26 free fermions in an octomino

· · A ·
· B C ·
D E F G
H · · ·

A to H are unit squares. Spinless fermions fill the lowest 26 levels λₙ of the continuum −∇² in their union, which has hard walls. Bound each level and the total energy. Which level is sin πx sin πy?

Bounds are rounded outwards (lower ones down, upper ones up). Gaps and percentages come from the printed bounds.

With area 8, the Li–Yau bound on the sum is 2π×26²/8 ≥ 530.9. Cutting the region into rectangles, and freeing each side that isn't entirely wall, lowers every level. A rectangle's levels are π² times the sum of (half-waves/length)² along x and y:

piece | size | hard on | levels/π²
A | 1×1 | left, right, top | 1 + (1/2)² = 5/4; 1 + (3/2)² = 13/4; 2² + (1/2)² = 17/4; too high: 2² + (3/2)² = 25/4
BC | 2×1 | left, right | (1/2)² + 0 = 1/4; 1 + 0 = 1; (1/2)² + 1 = 5/4; 1 + 1 = 2; (3/2)² + 0 = 9/4; (3/2)² + 1 = 13/4; 2² + 0 = 4; (1/2)² + 2² = 17/4; too high: 1 + 2² = 5
DH | 1×2 | left, bottom, top | (1/2)² + (1/2)² = 1/2; (1/2)² + 1 = 5/4; (1/2)² + (3/2)² = 5/2; (3/2)² + (1/2)² = 5/2; (3/2)² + 1 = 13/4; (1/2)² + 2² = 17/4; too high: (3/2)² + (3/2)² = 9/2
EF | 2×1 | bottom | 0 + (1/2)² = 1/4; (1/2)² + (1/2)² = 1/2; 1 + (1/2)² = 5/4; 0 + (3/2)² = 9/4; (1/2)² + (3/2)² = 5/2; (3/2)² + (1/2)² = 5/2; 1 + (3/2)² = 13/4; 2² + (1/2)² = 17/4; too high: (3/2)² + (3/2)² = 9/2
G | 1×1 | right, bottom, top | (1/2)² + 1 = 5/4; (3/2)² + 1 = 13/4; (1/2)² + 2² = 17/4; too high: (3/2)² + 2² = 25/4

Hard partitions raise every level:

piece | size | levels/π²
A, G | 1×1 | 1 + 1 = 2; 1 + 2² = 5; 2² + 1 = 5; too high: 2² + 2² = 8
BCEF | 2×2 | (1/2)² + (1/2)² = 1/2; (1/2)² + 1 = 5/4; 1 + (1/2)² = 5/4; 1 + 1 = 2; (1/2)² + (3/2)² = 5/2; (3/2)² + (1/2)² = 5/2; 1 + (3/2)² = 13/4; (3/2)² + 1 = 13/4; (1/2)² + 2² = 17/4; 2² + (1/2)² = 17/4; (3/2)² + (3/2)² = 9/2; 1 + 2² = 5; 2² + 1 = 5; (3/2)² + 2² = 25/4; 2² + (3/2)² = 25/4; too high: (1/2)² + (5/2)² = 13/2
DH | 1×2 | 1 + (1/2)² = 5/4; 1 + 1 = 2; 1 + (3/2)² = 13/4; 2² + (1/2)² = 17/4; 1 + 2² = 5; 2² + 1 = 5; 2² + (3/2)² = 25/4; too high: 1 + (5/2)² = 29/4

Crouzeix–Raviart levels μₙ on triangles of diameter at most h give 1/λₙ ≤ 1/μₙ + (0.1893h)² (Liu). This proves λ₃₁ ≥ 63.3, which lets the Lehmann–Goerisch method turn 30 piecewise polynomial Ritz functions into lower bounds. Level by level, there are four lower bounds and two upper ones:

n | ≥ cut | ≥ enclosing 4×4 box | ≥ Liu | ≥ Lehmann | ≤ Ritz | ≤ partitioned
1 | 2.46 | 1.23 | 4.28 | 4.30575 | 4.30576 | 4.94
2 | 2.46 | 3.08 | 8.68 | 8.74568 | 8.74571 | 12.34
3 | 4.93 | 3.08 | 10.05 | 10.09983 | 10.09985 | 12.34
4 | 4.93 | 4.93 | 11.03 | 11.08259 | 11.08261 | 12.34
5 | 9.86 | 6.16 | 14.34 | 14.39050 | 14.39052 | 19.74
6 | 12.33 | 6.16 | 14.86 | 14.93214 | 14.93216 | 19.74
7 | 12.33 | 8.01 | 17.03 | 17.10861 | 17.10862 | 19.74
8 | 12.33 | 8.01 | 19.64 | 19.73920 | 19.73921 | 19.74
9 | 12.33 | 10.48 | 21.91 | 22.04909 | 22.04912 | 24.68
10 | 12.33 | 10.48 | 23.02 | 23.17152 | 23.17155 | 24.68
11 | 19.73 | 11.10 | 26.75 | 26.93048 | 26.93051 | 32.08
12 | 22.20 | 12.33 | 28.64 | 28.84048 | 28.84050 | 32.08
13 | 22.20 | 12.33 | 29.56 | 29.80501 | 29.80506 | 32.08
14 | 24.67 | 15.42 | 31.62 | 31.91779 | 31.91786 | 41.95
15 | 24.67 | 15.42 | 34.29 | 34.60197 | 34.60205 | 41.95
16 | 24.67 | 16.03 | 35.51 | 35.86799 | 35.86812 | 41.95
17 | 24.67 | 16.03 | 39.57 | 39.98093 | 39.98110 | 44.42
18 | 32.07 | 17.88 | 40.41 | 40.80932 | 40.80952 | 49.35
19 | 32.07 | 17.88 | 42.50 | 42.93889 | 42.93916 | 49.35
20 | 32.07 | 19.73 | 43.22 | 43.61321 | 43.61346 | 49.35
21 | 32.07 | 20.97 | 45.01 | 45.44167 | 45.44194 | 49.35
22 | 32.07 | 20.97 | 45.53 | 45.97841 | 45.97872 | 49.35
23 | 39.47 | 22.82 | 47.25 | 47.75171 | 47.75202 | 49.35
24 | 41.94 | 22.82 | 48.81 | 49.34770 | 49.34812 | 49.35
25 | 41.94 | 24.67 | 48.81 | 49.34770 | 49.34812 | 49.35
26 | 41.94 | 24.67 | 52.73 | 53.45305 | 53.45379 | 61.69

Below, bracketing sums the cut and partitioned columns, and the finer Liu row and the last row sum theirs. The other rows are separate runs. Rows with a polynomial degree use Lehmann–Goerisch and Ritz, on meshes that are plain or graded towards the re-entrant corners. Liu's totals are compared with the last upper bound.

method | size | total ≥ | total ≤ | gap/upper | time
bracketing | 5 and 4 pieces | 574 | 894 | 36% | –
Liu, h = 0.25 | 736 edges | 697.5 | – | 12% | 0.1 s
Liu, h = 0.063 | 12160 edges | 785.0 | – | 0.92% | 2.3 s
degree 2 | 225 functions | no bound, as Ritz value 30 is 64.46 | 810.8 | – | 20 ms
degree 3 | 529 functions | 786.5 | 794.4 | 0.99% | 70 ms
degree 3, graded | 937 functions | 789.0 | 793.6 | 0.58% | 0.1 s
degree 5, graded | 3841 functions | 792.2512 | 792.2552 | 0.00050% | 0.4 s

The function sin πx sin πy vanishes on every grid line, so 2π² = 19.739… is an exact level. Only the enclosure of λ₈ contains it, so it is that level, and simple. It has 8 nodal domains, which is all that Courant's theorem allows.